The transverse-field Ising model on a pair of 4-rings joined through a linking site, at Γ = 1

With Pauli matrices on 9 sites, H = C − Γ Σ Xᵢ and C = Σ J ZᵢZⱼ over 10 bonds:
J = 2 on 1–4, 5–6
J = 1 on 1–9, 2–3, 3–4, 5–9, 6–7, 7–8
J = −1 on 1–2, 5–8
Bound the lowest energy E₀.

Bounds are rounded outwards (lower ones down, upper ones up), and the values g(b) are rounded down before they are summed. Errors come from the printed bounds.

C is least, −8, in 18 configurations, such as {1,2,3,5,7,8} down, which frustrates 2–3, 7–8. So −8 − 9×1 = −17 ≤ E₀ ≤ −9, the energy with every X = 1. Give each site half of its bonds' energy, of size at most ½Σ|J|. Xᵢ anticommutes with that, so E₀ ≥ −5×√(1² + 1²) − 2×√(1² + 1.5²) − 2×√(1² + 2²) ≥ −15.149. That ignores frustration. Sharing out only 0.65C, and bounding the rest by C's minimum, E₀ ≥ −0.35×8 − 5×√(1² + 0.65²) − 2×√(1² + 0.975²) − 2×√(1² + 1.3²) ≥ −14.837.

No off-diagonal element is positive, so E₀ ≥ min Hψ/ψ over configurations, for any ψ > 0 (Barta). Take ψ = r^(C/2) with r = 0.684. If flipping site i raises C by 2bᵢ, then Hψ/ψ = Σ g(bᵢ) with g(b) = −b/2 − 0.684ᵇ, which is at least −2.219 at b = 4, −1.821 at 3, −1.468 at 2, −1.184 at 1, −1 at 0, −0.962 at −1, −1.138 at −2, −1.625 at −3, −2.569 at −4. The worst configuration at each value of C:
C | configurations | down spins of the worst | Hψ/ψ
−8 | 18 | {1,2,3,5,7,8} | 2g(4) + 2g(3) + g(2) + 4g(0) ≥ −13.548
−6 | 48 | {1,2,3,5,6,8} | g(4) + g(3) + 3g(2) + 3g(0) + g(−1) ≥ −12.406
−4 | 56 | {1,2,3,5} | g(4) + g(3) + 2g(2) + g(1) + 2g(0) + 2g(−2) ≥ −12.436
−2 | 80 | {1,2,3,5,6,7} | g(4) + g(3) + g(2) + 4g(0) + g(−2) + g(−3) ≥ −12.271
0 | 108 | {1,2,3,8} | g(4) + g(3) + 5g(0) + g(−3) + g(−4) ≥ −13.234
2 | 80 | {2,6} | g(3) + g(2) + 4g(0) + g(−2) + g(−3) + g(−4) ≥ −12.621
4 | 56 | {2,7} | 2g(2) + 2g(0) + g(−1) + 2g(−2) + g(−3) + g(−4) ≥ −12.368
6 | 48 | {2,5,6,7} | 5g(0) + g(−2) + 2g(−3) + g(−4) ≥ −11.957
8 | 18 | {2,8} | 4g(0) + g(−2) + 2g(−3) + 2g(−4) ≥ −13.526
So Barta's bound is E₀ ≥ −13.548.

The eigenvector certifies −12.45461 ≤ E₀ ≤ −12.45460. It has mean X ≈ 0.70, and weight ≈ 0.57 on the 18 minima of C. Optimized Barta and Rayleigh bounds, with sizes counted after symmetry, and errors from that upper end relative to the 3.4546 that it gains below −9:
  log ψ ∝ C (1 parameter): −13.545 (32%) and −12.271 (5.3%)
  a weight per bond (5 parameters): −13.332 (25%) and −12.317 (4.0%)
  + ZᵢZⱼ at distance 2 (10 parameters): −12.755 (8.7%) and −12.423 (0.91%)
  + all ZᵢZⱼ (20 parameters): −12.656 (5.8%) and −12.4460 (0.25%)
  + any function of each bᵢ (21 parameters): −12.572 (3.4%) and −12.4487 (0.17%)
Minimizing ⟨H⟩ subject only to ⟨O†O⟩ ≥ 0 needs no enumeration. It gives −12.848 (11%; 65 moments) with O spanned by 1 and single Paulis, −12.848 (11%; 117 moments) with bond ZZ too and −12.471 (0.47%; 599 moments, 0.2 s) with all bond strings.

The two simple lower bounds at other fields, each retuned, with wC shared out among the sites and the rest bounded by C's minimum:
Γ | w | anticommutation ≥ | r | Barta ≥ | E₀ ≤
0.25 | 0.15 | −9.72 | 0.48 | −9.14 | −8.80
3 | 1 | −29.74 | 0.8533 | −29.10 | −28.30
10 | 1 | −90.87 | 0.9515 | −90.68 | −90.39